Which excitation classes a density-matrix bound needs: oxamide (C₂H₄N₂O₂), (10e, 10o)

The model geometry is planar C2h, with these bond lengths in Å: C1–N1, C2–N2 1.34; C1–O1, C2–O2 1.21; C1–C2 1.54; N1–H1, N2–H4 1.01; N1–H2, N2–H3 1.01. Angles: C2–C1–N1 112°, O1–C1–N1 126°, H1–N1–C1 117°, H2–N1–C1 122°. Dihedrals: N2–C2–C1–N1 180°, C2–C1–N1–H1 0°. H is the Coulomb Hamiltonian of 10 electrons in the 10 natural orbitals of a ¹Ag CASSCF/cc-pVDZ solution, with 18 inner orbitals (8 ag, 1 bg, 1 au, 8 bu) kept full. This finite model is defined by its integrals in double precision, and its lower bounds say nothing about the continuum.

Orbitals (C2h labels; main atomic weights):
1 (ag): σ(C–C, N–H); N 2p 35%, H2/H3 1s 24%, C 2p 19%
2 (bu): σ(N1–H2, N2–H3); N 2p 49%, H2/H3 1s 35%
3 (ag): σ(C1–C2); C 2p 49%, C 2s 19%, N 2p 14%
4 (au): π(C–O, C–C); O 2p 66%, C 2p 27%
5 (bg): mixed π; O 2p 77%, C 2p 19%
6 (au): π*(C–N, C–O); C 2p 51%, O 2p 33%
7 (bg): π*(C–O, C–C); C 2p 61%, O 2p 21%, non-valence 11%
8 (bu): σ*(C1–C2); C 2p 36%, C 2s 29%, H2/H3 1s 20%
9 (ag): σ*(N1–H2, N2–H3); H2/H3 1s 58%, N 2p 25%
10 (bu): σ*(C–C, N–H); H2/H3 1s 40%, N 2p 21%, C 2p 14%

The determinant Φ with occupations |2222200000⟩ lies at −336.7548 hartree. E is H's lowest singlet eigenvalue, in millihartree (mEh) from there, and −E will be called the correlation energy. If operators are sorted by whether each index is filled or empty in Φ, which classes tighten the lower bound?

Energy bounds are rounded outwards (lower ones down, upper ones up). The gaps and percentages that follow come from the printed numbers.

⟨H⟩ is linear in the one- and two-electron density matrices (the moments), so its minimum under conditions that every state obeys is a lower bound, here certified in interval arithmetic. The minimizing moments are called the optimum. With annihilators a, occupations n = a†a and their total N, ⟨B†B⟩ ≥ 0 for any linear combination B of monomials aa (D), a†a† (Q) or a†a (G). For aaa (T1) or a†aa (T2), the three-electron terms cancel in ⟨B†B + BB†⟩ ≥ 0. The moments are spin-invariant, and obey the sum rules ⟨X(N − 10)⟩ = ⟨XS_z⟩ = 0 for X = 1 or a†a.

Full CI (4,936 ¹Ag functions) gives a state Ψ with the leading weights |2222200000⟩ 0.923, |2221111000⟩ 0.023, |2222020000⟩ 0.010, |2220220000⟩ 0.0083, |2222002000⟩ 0.0040, |1122200011⟩ 0.0036 and occupations 1.984, 1.984, 1.981, 1.949, 1.944, 0.065, 0.042, 0.019, 0.017, 0.016. Ψ proves E ≤ −108.5980 and is numerically exact, so a lower bound's gap to that is its own slack. DQG gives E ≥ −113.53 in 0.4 s, a gap of 4.932 mEh, or 4.5% of the correlation energy.

Write o for an annihilator on the filled orbitals 1, 2, 3, 4 and 5, and v for one on the empty 6, 7, 8, 9 and 10. The column Φ has ⟨B†B⟩, or ⟨B†B + BB†⟩, in Φ for a monomial B on distinct spin orbitals. Moments are uncertified. Barring one class of monomials from the B of DQG gives:
class | monomials | Φ | E ≥ without it | factor on the gap
oo (D) | C(10,2) = 45 | 1 | −115.21 | ×1.34
ov (D) | 10×10 = 100 | 0 | −114.61 | ×1.22
vv (D) | C(10,2) = 45 | 0 | −115.38 | ×1.38
o†o† (Q) | C(10,2) = 45 | 0 | −115.47 | ×1.39
o†v† (Q) | 10×10 = 100 | 0 | −114.00 | ×1.10
v†v† (Q) | C(10,2) = 45 | 1 | −115.29 | ×1.36
o†o (G) | 10×10 = 100 | 0 | −202.0 | ×18.9
o†v (G) | 10×10 = 100 | 0 | −229.0 | ×24.4
v†o (G) | 10×10 = 100 | 1 | −201.0 | ×18.7
v†v (G) | 10×10 = 100 | 0 | −211.8 | ×20.9

Without vv, the optimum violates D, for example on orbitals 4 [π(C–O, C–C)], 6 [π*(C–N, C–O)] and 8 [σ*(C1–C2)]. Take B₁ = a₄↓a₄↑, B₂ = a₆↓a₆↑ and B₃ = a₈↓a₈↑.
rounded mean of | Ψ | optimum
B₁†B₁ = n₄↑n₄↓ | 0.9621 | 0.9631
B₂†B₂ = n₆↑n₆↓ | 0.0201 | 0.0200
B₃†B₃ = n₈↑n₈↓ | 0.0053 | 0.0060
B₁†B₂ = a†₄↑a†₄↓a₆↓a₆↑ | −0.0913 | −0.0955
B₁†B₃ = a†₄↑a†₄↓a₈↓a₈↑ | −0.0018 | −0.0256
B₂†B₃ = a†₆↑a†₆↓a₈↓a₈↑ | 0.0014 | −0.0104
For B = B₁ + 5B₂ + 6B₃, the last column gives ⟨B†B⟩ = 0.9631 + 25×0.0200 + 36×0.0060 − 10×0.0955 − 12×0.0256 − 60×0.0104 = −0.2071, against 0.8048 in Ψ.

Without o†o†, the optimum violates Q, for example on orbitals 1 [σ(C–C, N–H)], 2 [σ(N1–H2, N2–H3)], 4 [π(C–O, C–C)], 5 [mixed π], 6 [π*(C–N, C–O)] and 7 [π*(C–O, C–C)]. Take B₁ = a†₄↑a†₇↓, B₂ = a†₅↑a†₆↓ and B₃ = a†₁↑a†₂↓.
rounded mean of | Ψ | optimum
B₁†B₁ = (1−n₄↑)(1−n₇↓) = 1 − n₄↑ − n₇↓ + n₄↑n₇↓ | 0.0147 | 0.0134
B₂†B₂ = (1−n₅↑)(1−n₆↓) = 1 − n₅↑ − n₆↓ + n₅↑n₆↓ | 0.0100 | 0.0100
B₃†B₃ = (1−n₁↑)(1−n₂↓) = 1 − n₁↑ − n₂↓ + n₁↑n₂↓ | 0.0028 | 0.0064
B₁†B₂ = a₇↓a₄↑a†₅↑a†₆↓ = a†₅↑a†₆↓a₇↓a₄↑ | 0.0118 | 0.0109
B₁†B₃ = a₇↓a₄↑a†₁↑a†₂↓ = a†₁↑a†₂↓a₇↓a₄↑ | 0.0000 | −0.0065
B₂†B₃ = a₆↓a₅↑a†₁↑a†₂↓ = a†₁↑a†₂↓a₆↓a₅↑ | 0.0000 | 0.0056
For B = B₁ − B₂ + B₃, the last column gives ⟨B†B⟩ = 0.0134 + 0.0100 + 0.0064 − 2×0.0109 − 2×0.0065 − 2×0.0056 = −0.0162, against 0.0039 in Ψ.

Without o†v, the optimum violates G, for example on orbitals 4 [π(C–O, C–C)], 5 [mixed π], 6 [π*(C–N, C–O)] and 7 [π*(C–O, C–C)]. Take B₁ = a†₆↑a₄↑, B₂ = a†₆↓a₄↓ and B₃ = a†₅↑a₇↑.
rounded mean of | Ψ | optimum
B₁†B₁ = n₄↑(1−n₆↑) = n₄↑ − n₄↑n₆↑ | 0.958 | 0.926
B₂†B₂ = n₄↓(1−n₆↓) = n₄↓ − n₄↓n₆↓ | 0.958 | 0.926
B₃†B₃ = (1−n₅↑)n₇↑ = n₇↑ − n₅↑n₇↑ | 0.011 | 0.050
B₁†B₂ = a†₄↑a₆↑a†₆↓a₄↓ = −a†₄↑a†₆↓a₆↑a₄↓ | 0.001 | 0.005
B₁†B₃ = a†₄↑a₆↑a†₅↑a₇↑ = a†₄↑a†₅↑a₇↑a₆↑ | 0.003 | 0.169
B₂†B₃ = a†₄↓a₆↓a†₅↑a₇↑ = a†₄↓a†₅↑a₇↑a₆↓ | 0.079 | 0.200
For B = B₁ + B₂ − 4B₃, the last column gives ⟨B†B⟩ = 0.926 + 0.926 + 16×0.050 + 2×0.005 − 8×0.169 − 8×0.200 = −0.290, against 1.438 in Ψ.

Now add one three-index class to DQG. An eigenvalue is the least value of a condition's mean square over B with coefficients of norm 1, here at the DQG optimum (– if above −10⁻⁵).
class | monomials | Φ | eigenvalue | E ≥ | gap closed
ooo (T1) | C(10,3) = 120 | 1 | – | −113.53 | 0%
oov (T1) | C(10,2)×10 = 450 | 0 | −0.0032 | −111.29 | 45%
ovv (T1) | 10×C(10,2) = 450 | 0 | −0.0042 | −111.81 | 35%
vvv (T1) | C(10,3) = 120 | 1 | – | −113.53 | 0%
o†oo (T2) | 10×C(10,2) = 450 | 0 | −0.0033 | −113.46 | 1.4%
o†ov (T2) | 10×10×10 = 1000 | 0 | −0.0040 | −111.23 | 47%
o†vv (T2) | 10×C(10,2) = 450 | 1 | – | −113.53 | 0%
v†oo (T2) | 10×C(10,2) = 450 | 1 | – | −113.53 | 0%
v†ov (T2) | 10×10×10 = 1000 | 0 | −0.0033 | −111.81 | 35%
v†vv (T2) | 10×C(10,2) = 450 | 0 | −0.0018 | −113.50 | 0.6%

Within o†ov, the DQG optimum violates T2, for example on orbitals 2 [σ(N1–H2, N2–H3)], 4 [π(C–O, C–C)], 5 [mixed π], 6 [π*(C–N, C–O)] and 7 [π*(C–O, C–C)]. Take B₁ = a†₂↓a₇↓a₅↑ and B₂ = a†₂↓a₆↓a₄↑ (braces are anticommutators).
rounded mean of | Ψ | DQG
{B₁†, B₁} = (1−n₂↓)n₅↑n₇↓ + n₂↓(1−n₅↑)(1−n₇↓) = n₂↓ − n₂↓n₅↑ − n₂↓n₇↓ + n₅↑n₇↓ | 0.0172 | 0.0212
{B₂†, B₂} = (1−n₂↓)n₄↑n₆↓ + n₂↓(1−n₄↑)(1−n₆↓) | 0.0105 | 0.0078
{B₁†, B₂} = [(1−n₂↓) + n₂↓]a†₅↑a†₇↓a₆↓a₄↑ = a†₅↑a†₇↓a₆↓a₄↑ | 0.0130 | 0.0139
In the last column the cross term's size exceeds the Cauchy–Schwarz limit √(0.0212×0.0078) = 0.0129. For B = B₁ − 2B₂, ⟨B†B + BB†⟩ = 0.0212 + 4×0.0078 − 4×0.0139 = −0.0032, against 0.0072 in Ψ. Alone, this 2×2 block gains next to nothing.

Two classes in the same B also bring their cross terms. The best six of the 21 pairs within T1 or T2:
pair | their separate shares | E ≥ | gap closed
oov with ovv | 45% and 35% | −110.312 | 65%
o†ov with v†ov | 47% and 35% | −110.314 | 65%
o†oo with v†ov | 1.4% and 35% | −110.436 | 63%
o†ov with v†vv | 47% and 0.6% | −110.597 | 59%
oov with vvv | 45% and 0% | −110.61 | 59%
o†vv with v†ov | 0% and 35% | −110.61 | 59%

Across oov and ovv, the DQG optimum violates T1, for example on orbitals 1 [σ(C–C, N–H)], 4 [π(C–O, C–C)], 5 [mixed π], 6 [π*(C–N, C–O)], 7 [π*(C–O, C–C)] and 9 [σ*(N1–H2, N2–H3)]. Take B₁ = a₆↑a₄↑a₁↑, B₂ = a₇↑a₅↑a₁↑ and B₃ = a₉↑a₆↑a₄↑, with {B₂†, B₃} = 0.
rounded mean of | Ψ | DQG
{B₁†, B₁} = n₁↑n₄↑n₆↑ + (1−n₁↑)(1−n₄↑)(1−n₆↑) = 1 − n₁↑ − n₄↑ − n₆↑ + n₁↑n₄↑ + n₁↑n₆↑ + n₄↑n₆↑ | 0.01681 | 0.01898
{B₂†, B₂} = n₁↑n₅↑n₇↑ + (1−n₁↑)(1−n₅↑)(1−n₇↑) | 0.00985 | 0.00857
{B₃†, B₃} = n₄↑n₆↑n₉↑ + (1−n₄↑)(1−n₆↑)(1−n₉↑) | 0.00987 | 0.00720
{B₁†, B₂} = [n₁↑ + (1−n₁↑)]a†₄↑a†₆↑a₇↑a₅↑ = a†₄↑a†₆↑a₇↑a₅↑ | 0.01251 | 0.01291
{B₁†, B₃} = [n₄↑n₆↑ − (1−n₄↑)(1−n₆↑)]a†₁↑a₉↑ = −(1 − n₄↑ − n₆↑)a†₁↑a₉↑ | −0.00006 | −0.00311
For B = 2B₁ − 3B₂ + B₃, the last column gives ⟨B†B + BB†⟩ = 4×0.01898 + 9×0.00857 + 0.00720 − 12×0.01291 − 4×0.00311 = −0.00711, against 0.01540 in Ψ. Alone, this 3×3 block gains next to nothing.

Across o†ov and v†ov, the DQG optimum violates T2, for example on orbitals 1 [σ(C–C, N–H)], 4 [π(C–O, C–C)], 5 [mixed π], 6 [π*(C–N, C–O)], 7 [π*(C–O, C–C)] and 9 [σ*(N1–H2, N2–H3)]. Take B₁ = a†₁↓a₇↑a₅↑, B₂ = a†₁↓a₆↑a₄↑ and B₃ = a†₉↓a₇↑a₅↑, with {B₂†, B₃} = 0.
rounded mean of | Ψ | DQG
{B₁†, B₁} = (1−n₁↓)n₅↑n₇↑ + n₁↓(1−n₅↑)(1−n₇↑) = n₁↓ − n₁↓n₅↑ − n₁↓n₇↑ + n₅↑n₇↑ | 0.01667 | 0.01758
{B₂†, B₂} = (1−n₁↓)n₄↑n₆↑ + n₁↓(1−n₄↑)(1−n₆↑) | 0.00988 | 0.00959
{B₃†, B₃} = n₅↑n₇↑(1−n₉↓) + (1−n₅↑)(1−n₇↑)n₉↓ | 0.00988 | 0.00729
{B₁†, B₂} = [(1−n₁↓) + n₁↓]a†₅↑a†₇↑a₆↑a₄↑ = a†₅↑a†₇↑a₆↑a₄↑ | 0.01251 | 0.01291
{B₁†, B₃} = −[n₅↑n₇↑ − (1−n₅↑)(1−n₇↑)]a†₉↓a₁↓ = (1 − n₅↑ − n₇↑)a†₉↓a₁↓ | −0.00007 | −0.00280
For B = 3B₁ − 4B₂ + B₃, the last column gives ⟨B†B + BB†⟩ = 9×0.01758 + 16×0.00959 + 0.00729 − 24×0.01291 − 6×0.00280 = −0.00769, against 0.01733 in Ψ. Alone, this 3×3 block gains next to nothing.

From the best pair, classes are added according to the eigenvalue that they expose at the last optimum.
added | eigenvalue | spin-adapted operators | E ≥ | gap over −E | DQG gap closed | seconds
oov, ovv | −0.0044 | 350 | −110.312 | 1.6% | 65% | 0.9
ooo | −0.0020 | 400 | −109.723 | 1.0% | 77% | 0.9
vvv | −0.00027 | 450 | −109.536 | 0.86% | 81% | 1.0
o†vv, v†ov | −0.00079 | 1000 | −109.376 | 0.72% | 84% | 1.9
o†oo | −0.00063 | 1175 | −109.105 | 0.47% | 90% | 2.4
o†ov | −0.00046 | 1550 | −108.950 | 0.32% | 93% | 5.2
v†vv | −0.00010 | 1725 | −108.805 | 0.19% | 96% | 7.1
v†oo | −0.00009 | 1900 | −108.6498 | 0.048% | 99% | 8.8

With 18% of the operators, oov and ovv bring 66% of what all of T1 and T2 bring.